Sturmian bounds for H₅⁴⁺ as an uneven chain

Nuclei 1–5, each of charge 1, are fixed on the z axis at 0, 0.8, 1.6, 3.2 and 4. An electron in ℝ³, at distances r₁, …, r₅ from them, has H = −½Δ − 1/r₁ − … − 1/r₅ in atomic units. We enclose its ground energy E.

Bounds are rounded outwards (lower ones down, upper ones up), and the ratios Mv/v up for E's lower bound and down for its upper one. Gaps and percentages of −E come from the printed bounds.

The point group is C∞v, and no two sites are equivalent. The table gives the distances Rᵢⱼ, the potential of the other charges Zⱼ, and ⟨H⟩ (rounded up) in each nucleus's own 1s orbital. Distances, overlaps and matrices are shown rounded, but used unrounded.
site | to 1 | to 2 | to 3 | to 4 | to 5 | Σ Zⱼ/Rᵢⱼ | 1s energy
1 | 0 | 0.8 | 1.6 | 3.2 | 4 | 2.44 | −2.41
2 | 0.8 | 0 | 0.8 | 2.4 | 3.2 | 3.23 | −2.80
3 | 1.6 | 0.8 | 0 | 1.6 | 2.4 | 2.92 | −2.81
4 | 3.2 | 2.4 | 1.6 | 0 | 0.8 | 2.60 | −2.56
5 | 4 | 3.2 | 2.4 | 0.8 | 0 | 2.23 | −2.26
Site 3 gives E ≤ −2.81, and merging all 5 units of charge gives E ≥ −12.5.

In the inner product of −½Δ + k²/2, k/rᵢ = Σₙ Pᵢₙ/n, where Pᵢₙ projects on the n² Sturmians of shell n about site i (hydrogen orbitals, all with exponent k). So H ≥ −k²/2 exactly when K = Σ ZᵢPᵢₙ/n is at most k (Birman–Schwinger). Past shell N, replacing 1/n by 1/(N+1) raises K and gives a lower bound on E, while replacing it by 0 gives an upper bound. As Σₙ Pᵢₙ = 1, either leaves a finite matrix.

For N = 1, K ≤ 2.5 + ½Σ ZᵢPᵢ₁, and that sum's nonzero eigenvalues are those of Mᵢⱼ = S(Rᵢⱼ)Zⱼ, with the overlap S(R) = (1+kR)e^(−kR). For a positive v, the top one lies between the least and greatest (Mv)ᵢ/vᵢ (Collatz–Wielandt). At k = 3.25, S(0.8) = 0.267, S(1.6) = 0.034, S(2.4) = 0.0036 and the rest are under 0.0005. Here are M and a v:
M | 1 | 2 | 3 | 4 | 5 | v | Mv/v
1 | 1 | 0.267 | 0.034 | <0.001 | <0.001 | 2 | 1.436
2 | 0.267 | 1 | 0.267 | 0.004 | <0.001 | 3 | 1.358
3 | 0.034 | 0.267 | 1 | 0.034 | 0.004 | 2 | 1.455
4 | <0.001 | 0.004 | 0.034 | 1 | 0.267 | 1 | 1.348
5 | <0.001 | <0.001 | 0.004 | 0.267 | 1 | 1 | 1.276
So K ≤ 2.5 + 1.455/2 ≤ 3.25, and E ≥ −5.28125.
For the upper bound, K ≥ Σ ZᵢPᵢ₁. At k = 1.9, S(0.8) = 0.551, S(1.6) = 0.193, S(2.4) = 0.058, S(3.2) = 0.016 and S(4) = 0.0043. Here are M and a v:
M | 1 | 2 | 3 | 4 | 5 | v | Mv/v
1 | 1 | 0.551 | 0.193 | 0.016 | 0.004 | 7 | 1.940
2 | 0.551 | 1 | 0.551 | 0.058 | 0.016 | 9 | 1.949
3 | 0.193 | 0.551 | 1 | 0.193 | 0.058 | 8 | 1.907
4 | 0.016 | 0.058 | 0.193 | 1 | 0.551 | 4 | 1.959
5 | 0.004 | 0.016 | 0.058 | 0.551 | 1 | 3 | 1.948
So K reaches 1.907 ≥ 1.9, and E ≤ −1.805.

More shells, with k tuned, give these bounds in interval arithmetic. Only functions invariant under C∞v are needed, as the ground state is positive.
N | functions | tail 5/(N+1) | lower | upper | gap/(−E) | time
1 | 5 | 5/2 | −5.14 | −1.84 | 100% | 20 ms
2 | 15 | 5/3 | −3.90 | −2.43 | 45% | 20 ms
3 | 30 | 5/4 | −3.54 | −2.81 | 22% | 20 ms
4 | 50 | 1 | −3.40 | −3.04 | 11% | 20 ms
6 | 105 | 5/7 | −3.325 | −3.232 | 2.8% | 30 ms
8 | 180 | 5/9 | −3.310 | −3.276 | 1.0% | 40 ms
12 | 390 | 5/13 | −3.3029 | −3.2943 | 0.26% | 0.1 s
16 | 680 | 5/17 | −3.3014 | −3.2978 | 0.11% | 0.3 s
20 | 1050 | 5/21 | −3.3009 | −3.2989 | 0.061% | 0.9 s
From N = 12 to 20 the gap falls like N^−2.9. The upper bound passes site 3's −2.81 by N = 4. An uncertified Ritz calculation in 251 Gaussians gives −3.3001.

A cut only misprices the weight beyond it. Here, uncertified, are the N = 20 trial state's weights ⟨Pᵢₙ⟩ in percent, the Gaussians' ⟨1/rᵢ⟩ = −∂E/∂Zᵢ, and the same derivative of the N = 2 lower bound.
site | n=1 | 2 | 3 | 4 | 5 | 6 | 7 | n>7 | ⟨1/rᵢ⟩ | at N=2
1 | 23.2 | 35.8 | 25.4 | 8.9 | 3.0 | 1.3 | 0.7 | 1.7 | 0.938 | 1.37
2 | 63.6 | 25.7 | 7.6 | 0.9 | 1.0 | 0.3 | 0.3 | 0.6 | 1.41 | 1.90
3 | 50.8 | 32.9 | 12.1 | 1.4 | 1.7 | 0.2 | 0.2 | 0.7 | 1.28 | 1.42
4 | 5.6 | 9.9 | 23.0 | 27.5 | 16.9 | 6.8 | 3.6 | 6.7 | 0.546 | 0.777
5 | 1.5 | 3.9 | 9.0 | 17.8 | 24.6 | 18.2 | 9.0 | 16.0 | 0.385 | 0.755
So ⟨−½Δ⟩ ≈ −3.300 + 0.938 + 1.41 + 1.28 + 0.546 + 0.385 ≈ 1.3. Cutting only some sites from 16 shells to 2 drops the lower bound from −3.302 to −3.575 for {5} (8.3% of −E), −3.471 for {4} (5.1%), −3.347 for {1} (1.4%), −3.315 for {3} (0.39%) and −3.314 for {2} (0.36%).

Changing the charge of {2}, at N = 16:
charge | E
0.25 | [−2.5593, −2.5563]
0.5 | [−2.7325, −2.7298]
0.75 | [−2.9791, −2.9764]
1 | [−3.3014, −3.2978]
1.25 | [−3.6810, −3.6758]
1.5 | [−4.1091, −4.1012]
E is concave in it, with slope −⟨1/r₂⟩. So the chords from 1 to 0.75 and 1.25 prove 1.2 ≤ ⟨1/r₂⟩ ≤ 1.54.